Spectral gap of a quantum graph with nine vertices and 15 wires

The wires are AG, BI, EF, EG, FH of length 1; AD, AF, BD, CE, CF, DG, GH of length 2; AB, AC, DH of length 4. The Hamiltonian is −d²/dx², with ψ continuous and outgoing slopes that add up to zero at each vertex, so λ₁ = 0. Bound the gap λ₂. How far does it rise when two vertices are merged?

Bounds are rounded outwards (lower ones down, upper ones up). Percentages and ratios come from the printed bounds.

Cutting BI disconnects the graph, so rearrangement compares it only with an interval of the same length 31 (Nicaise): λ₂ ≥ π²/961 ≥ 0.0102.

From above, take ψ linear on each wire, with A = 0, B = 8, C = −5, D = 3, E = −3, F = −3, G = −1, H = −2, I = 9.

wire | ℓ | ∫ψ′² | ∫ψ | ∫ψ²
AB | 4 | 16 | 16 | 256/3
AC | 4 | 25/4 | −10 | 100/3
AD | 2 | 9/2 | 3 | 6
AF | 2 | 9/2 | −3 | 6
AG | 1 | 1 | −1/2 | 1/3
BD | 2 | 25/2 | 11 | 194/3
BI | 1 | 1 | 17/2 | 217/3
CE | 2 | 2 | −8 | 98/3
CF | 2 | 2 | −8 | 98/3
DG | 2 | 8 | 2 | 14/3
DH | 4 | 25/4 | 2 | 28/3
EF | 1 | 0 | −3 | 9
EG | 1 | 4 | −2 | 13/3
FH | 1 | 1 | −5/2 | 19/3
GH | 2 | 1/2 | −3 | 14/3
all | 31 | 139/2 | 5/2 | 1115/3

With its mean removed, λ₂ ≤ (139/2)/(1115/3 − (5/2)²/31) = 25854/138185 ≤ 0.1871.

On all such functions, ∫ψ′² − 0.18∫ψ² has the diagonal (1.72, 1.33, 0.77, 1.15, 2.26, 2.64, 2.64, 1.33, 0.94) and the off-diagonals −1.03 for ℓ = 1, −0.56 for ℓ = 2 and −0.37 for ℓ = 4. Of its pivots 1.72, 1.25, 0.685, 0.558, 1.77, −0.165, 46.1, 2.06, 0.029, one is negative, so these functions' gap exceeds 0.18. The rest of a general ψ vanishes at the vertices, adds its energy without a cross term, and costs at least π²/16. By Cauchy–Schwarz, 1/λ₂ ≤ 1/0.18 + 16/π², so λ₂ ≥ 0.1393. Dividing the wires into equal elements, the same two arguments give:

length | nodes | lower | upper | width/upper | time
1 | 25 | 0.1681 | 0.1711 | 1.8% | 1 ms
1/2 | 56 | 0.16850 | 0.16924 | 0.44% | 4 ms
1/4 | 118 | 0.16860 | 0.16879 | 0.11% | 10 ms
1/8 | 242 | 0.168629 | 0.168676 | 0.028% | 40 ms

On a wire of length ℓ, a solution of energy k² is fixed by its end values, which allows an exact count. The number of levels below k² is Σ⌊kℓ/π⌋ plus the number of negative Gaussian pivots of the vertex matrix with diagonal Σ cot kℓ and off-diagonals −1/sin kℓ.

Here every kℓ is below π, so only the pivots count.

k | pivots, A to I | count
0.41065 | 4.01, 2.91, 1.52, 1.09, 4.12, −2.46, 29.9, 4.56, 6.5×10⁻⁵ | 1
0.41066 | 4.01, 2.90, 1.52, 1.09, 4.12, −2.46, 29.9, 4.56, −5.2×10⁻⁵ | 2

The count alone gives 0.1686334 ≤ λ₂ ≤ 0.1686417, and its lower bound is 17 times the first one.

Merging is one constraint, so the new gap lies between λ₂ and λ₃. The same count gives λ₃ ≤ 0.3004, and is repeated for eight of the 36 pairs, starting where the trial ψ differs most.

merged | trial ψ at its vertices | new λ₂ ≥ | new λ₂ ≤ | change of midpoint
C with I | −5, 9 | 0.29889 | 0.29890 | +77%
B with F | 8, −3 | 0.28642 | 0.28643 | +70%
B with G | 8, −1 | 0.26262 | 0.26263 | +56%
D with I | 3, 9 | 0.19773 | 0.19774 | +17%
D with G | 3, −1 | 0.20214 | 0.20215 | +20%
A with H | 0, −2 | 0.17462 | 0.17463 | +3.6%
A with G | 0, −1 | 0.17207 | 0.17208 | +2.0%
E with F | −3, −3 | 0.16864 | 0.16865 | unresolved

Among these, the largest rise is 77%, for C with I.